Do 6dσ and 6gπ cross in NeLi¹²⁺?

An electron in ℝ³ has H = −½Δ − 10/r_A − 3/r_B in atomic units, with A and B fixed R apart. In ξ = (r_A+r_B)/R and η = (r_B−r_A)/R, the level 6dσ has axial angular momentum m = 0, 3 nodes in ξ and 2 nodes in η, and 6gπ has m = 1, one node in ξ and 3 nodes in η (the names are those of the united atom). Are their energies E(R) ever equal?

Bounds are rounded outwards (lower ones down, upper ones up). The column "apart by at least" and the percentage come from the printed bounds.

6dσ starts from charge 13's 6d as −169/72 − 0.4471R². 4sσ, 5pσ and 6dσ never cross, so at large R they end at −25/8 (n = 4 on A), −2 (n = 5 on A) and −25/18 (n = 6 on A), 6dσ with parabolic numbers n₁ = 3, n₂ = 2. There it is about −25/18 − 3/R + 27/(10R²).
6gπ starts from charge 13's 6g as −169/72 − 0.05758R². 3pπ, 4dπ, 5fπ and 6gπ never cross, so at large R they end at −50/9 (n = 3 on A), −25/8 (n = 4 on A), −2 (n = 5 on A) and −25/18 (n = 6 on A), 6gπ with parabolic numbers n₁ = 1, n₂ = 3. There it is about −25/18 − 3/R − 27/(5R²).
These series put 6dσ lower at small R and 6gπ lower at large R.

With E = −2p²/R², 2r_Ar_B(H−E) is the sum of X = −∂(ξ²−1)∂ + m²/(ξ²−1) + p²(ξ²−1) − 13Rξ on ξ > 1 and Y = −∂(1−η²)∂ + m²/(1−η²) + p²(1−η²) − 7Rη on |η| < 1. 6dσ pairs X's fourth eigenvalue α with Y's third β, and 6gπ the second with the fourth. As α + β grows with p and vanishes at the level, a level is above a trial energy exactly when its α + β > 0 there. On Laguerre and Legendre series, X and Y are diagonal plus a sum of squares. Dropping the squares beyond a cut gives exact floors under α and β, and zeroing the coefficients beyond it gives ceilings.
At R = 1 and p = 1.11, 6dσ has α ≤ −8.0 and β ≤ 7.8, so α + β ≤ −0.2; 6gπ has α ≥ −20.4 and β ≥ 20.9, so α + β ≥ 0.5. So 6dσ < −2(1.11/1)² < 6gπ.
At R = 1.5 and p = 1.65, 6dσ has α ≥ −8.8 and β ≥ 9.5, so α + β ≥ 0.7; 6gπ has α ≤ −22.5 and β ≤ 22.1, so α + β ≤ −0.4. So 6gπ < −2(1.65/1.5)² < 6dσ.
Hence they cross between 1 and 1.5. At 1.5, cuts at N Laguerre and L Legendre terms give:
N | L | 6gπ | 6dσ | apart by at least | time
5 | 5 | [−2.69, −2.44] | [−2.59, −2.31] | overlap | 10 ms
6 | 7 | [−2.477, −2.474] | [−2.356, −2.354] | 0.118 | 10 ms

Bisecting [1, 1.5], with cuts that enclose each level to 1/30 of their difference before rounding:
R | 6dσ | 6gπ | lower | N, L (each the larger of the two levels')
1.2 | [−2.446, −2.445] | [−2.433, −2.432] | 6dσ | 7, 8
1.4 | [−2.386, −2.384] | [−2.463, −2.460] | 6gπ | 6, 7
1.3 | [−2.416, −2.415] | [−2.447, −2.446] | 6gπ | 7, 8
1.25 | [−2.4306, −2.4303] | [−2.4396, −2.4393] | 6gπ | 7, 8
1.22 | [−2.4396, −2.4395] | [−2.4354, −2.4353] | 6dσ | 7, 8
1.24 | [−2.4335, −2.4334] | [−2.4382, −2.4380] | 6gπ | 7, 8
1.23 | [−2.43651, −2.43649] | [−2.43671, −2.43670] | 6gπ | 7, 9
1.225 | [−2.4381, −2.4380] | [−2.4361, −2.4360] | 6dσ | 7, 8
1.228 | [−2.43712, −2.43710] | [−2.43646, −2.43643] | 6dσ | 7, 8
A crossing lies in [1.228, 1.23], a range of 0.16%. The product RE falls as R grows, by the virial theorem, so the energy there is between 1.23×(−2.4365)/1.228 ≥ −2.4405 and 1.228×(−2.4371)/1.23 ≤ −2.4331, using long cuts for 6dσ's floor at 1.23 and its ceiling at 1.228.

There, uncertified, 6dσ has kinetic energy 2.06, ⟨ξ⟩ = 2.83 and ⟨η⟩ = −0.29 in its eigenfunctions of X and Y, and 6gπ has 2.61, 3.25 and −0.09, so the slopes differ by 0.55/1.23 ≈ 0.45.

Since RE falls, on a stretch [x, y] the difference 6dσ − 6gπ is at least (y × 6dσ's floor at y − x × 6gπ's ceiling at x)/y:
on [2.51, 3], (2.51×2.53 − 3×2.05)/3 ≥ 0.0667;
on [2.18, 2.51], (2.18×2.53 − 2.51×2.13)/2.51 ≥ 0.0673;
on [1.95, 2.18], (1.95×2.52 − 2.18×2.19)/2.18 ≥ 0.0641;
on [1.79, 1.95], (1.79×2.5 − 1.95×2.24)/1.95 ≥ 0.0548;
on [1.67, 1.79], (1.67×2.49 − 1.79×2.28)/1.79 ≥ 0.0430;
on [1.576, 1.67], (1.576×2.48 − 1.67×2.31)/1.67 ≥ 0.0304;
on [1.505, 1.576], (1.505×2.47 − 1.576×2.34)/1.576 ≥ 0.0187;
on [1.5, 1.505], (1.5×2.47 − 1.505×2.36)/1.505 ≥ 0.101.
That excludes a crossing from 1.5 to 3.